Bosons with three-body repulsion on the comb at filling 2

Each site of the infinite comb (a backbone of A sites, each with one B site hanging from it) holds any number of bosons, n = b†b. An A site (1/2 of all) has 2 backbone bonds and 1 tooth bond, and a B site has 1 tooth bond.
H = −Σ_backbone K_ij − Σ_tooth K_ij + Σ u_i, with K_ij = b_i†b_j + h.c. and u = −½n(n − 1) + n(n − 1)(n − 2).
Bound e, the lowest energy per site at mean density ⟨n⟩ = 2.

Bounds and percentage ranges are rounded outwards (lower ends down, upper ends up). Gaps and other percentages come from the printed numbers.

Anderson's bound writes H as a sum of overlapping cluster Hamiltonians h, each at least its lowest level. A chemical potential handles the density: replacing u by v = u − n shifts e by −2. Each h conserves N = Σ n, so small N can be diagonalized (levels at or near the minimum are rounded down, to certified floors). For the tail of large N, h is bounded by a sum of one-site floors, since ±K_ij ≤ n_i + n_j.
A backbone bond has h = −K₁₂ + (1/3)(v₁ + v₂). On |2, 2⟩, |3, 1⟩, |4, 0⟩ (symmetrized) it is [−2, −2√3, 0; −2√3, −1/3, −2; 0, −2, 14/3]. For N = 0…6 the lowest levels are 0, −1.333, −2.84, −4.07, −4.8958, −4.892, −3.584. For whole n the floor is (1/3)n³ − (7/6)n² − 0.5n ≥ 3n − 12 on each end, so h ≥ 3N − 24, which is at least −3 from N = 7 on.
A tooth bond, from A to B, has h = −K₁₂ + (1/3)v₁ + v₂. For N = 0…5 the lowest levels are 0, −1.721, −4, −5.337, −6.2692, −5.876. For whole n the floor is (1/3)n³ − (7/6)n² − 0.5n ≥ 2n − 9 on A and n³ − 3.5n² + 0.5n ≥ 2n − 9 on B, so h ≥ 2N − 18, which is at least −6 from N = 6 on.
So e ≥ 2 + 1/2 × (−4.8958) + 1/2 × (−6.2692) ≥ −3.583.

For the star of bonds around an A site, let h be 0.76u − 0.65n at the centre, plus the mean of 0.24u − 0.09n − K over its 2 backbone neighbours, plus u − 0.74n − K for its tooth neighbour. For N = 0…13 the lowest levels are 0, −1.839, −4.101, −5.886, −7.253, −8.033, −8.646, −9.103, −9.379, −9.375, −8.988, −8.102, −6.62, −4.48. For whole n the floor is 0.76n³ − 2.66n² − 0.75n ≥ 2n − 11.67 on the centre, 0.12n³ − 0.42n² − 0.245n ≥ 2n − 8.02 on each of 2 tips and n³ − 3.5n² + 0.76n ≥ 2n − 8.48 on one tip, so h ≥ 2N − 36.19, which is at least −8.19 from N = 14 on. The stars add up to H with u replaced by u − 0.74n, so e ≥ 1.48 + 1/2 × (−9.379) ≥ −3.210.

Trial states bound e from above. The best Gutzwiller product of one-site states that was found has probabilities P(0), P(1), … ≈ 0.024, 0.193, 0.497, 0.261, 0.025, <0.001, … with |⟨b⟩| = 1.30 on A, and 0.015, 0.187, 0.656, 0.140, 0.002, <0.001, … with |⟨b⟩| = 1.11 on B. From its unrounded amplitudes, on-site energy 0.2845 and hopping −3.1281 give e ≤ −2.843. Products of clusters of 2 sites, holding all the tooth bonds, give −2.947. Matrix-product states of bond dimension 2, 4, 8 and 12 give −3.021, −3.056, −3.061 and −3.061.

In the table, a cluster's bonds first have equal weights within a class, each with its share of its ends. Then each u, n and bond gets its own weight. The chemical potential is optimized for every entry. Sectors up to the listed N (lower for a row's smaller clusters) are certified one by one, on symmetric states, which hold the lowest level by Perron–Frobenius. A double star is a bond and every bond that touches it. Gaps from the reweighted bounds to −3.061 are relative to T = 3.24, the size of the hopping energy in the matrix-product state.
clusters | sites | N ≤ | states in the largest sector | e ≥ (equal) | e ≥ (reweighted) | gap | seconds
bonds | 2, 2 | 24 | 25 | −3.583 | −3.554 | 15% | 0.4
stars | 4 | 14 | 372 | −3.218 | −3.210 | 4.6% | 0.7
sections 2 sites long | 4 | 14 | 344 | −3.284 | −3.284 | 6.9% | 0.3
sections 3 sites long | 6 | 21 | 33176 | −3.175 | −3.163 | 3.1% | 30
double stars | 6, 4 | 21 | 32890 | −3.183 | −3.140 | 2.4% | 27

Once averaged over the lattice's symmetries, a state has the same ⟨n⟩, ⟨u⟩ and ⟨K⟩ throughout each class, and reweighting exploits that. The optimum of the equally weighted double stars has these uncertified averages (leaving out a cluster whose bonds' best weights are nearly 0, where any missing share lies):
part | averages | its best share of the class's u or K
α: 2 A sites of degree 3 | ⟨n⟩ = 2.08, ⟨u⟩ = 0.62 | 0.90
β: 2 A sites of degree 1 | ⟨n⟩ = 2.06, ⟨u⟩ = 0.37 | 0.09
γ: 2 B sites of degree 1 | ⟨n⟩ = 1.94, ⟨u⟩ = −0.26 | 1.00
1 backbone bond α–α | ⟨K⟩ = 3.24 | 0.55
2 backbone bonds α–β | ⟨K⟩ = 3.50 | 0.44
2 tooth bonds α–γ | ⟨K⟩ = 3.20 | 1.00
After reweighting, ⟨u⟩ = 0.59 on A sites, ⟨u⟩ = −0.28 on B sites, ⟨K⟩ = 3.44 on backbone bonds and ⟨K⟩ = 3.14 on tooth bonds. Leaving the weights of n, of u or of the bonds unoptimized gives −3.160, −3.176 or −3.178. With all weights free, also making equivalent sites agree on every P(n) up to n = 5 gives −3.138. Thus −3.138 ≤ e ≤ −3.061, and the Gutzwiller bound is too high by 6.7% to 9.2% of T.

With the hopping scaled by s, using reweighted stars:
s | e ≥ | Gutzwiller e ≤ | its largest |⟨b⟩|
1/4 | −1.175 | −1.015 | 0.70
1/2 | −1.694 | −1.442 | 1.16
3/4 | −2.406 | −2.094 | 1.25
5/4 | −4.067 | −3.651 | 1.33
3/2 | −4.962 | −4.499 | 1.36
2 | −6.833 | −6.286 | 1.40
As e is concave in s, the true hopping energy at s = 1 is at least (−6.833 + 3.061)/1 = −3.772 and at most (−3.061 + 1.694)/0.5 = −2.734.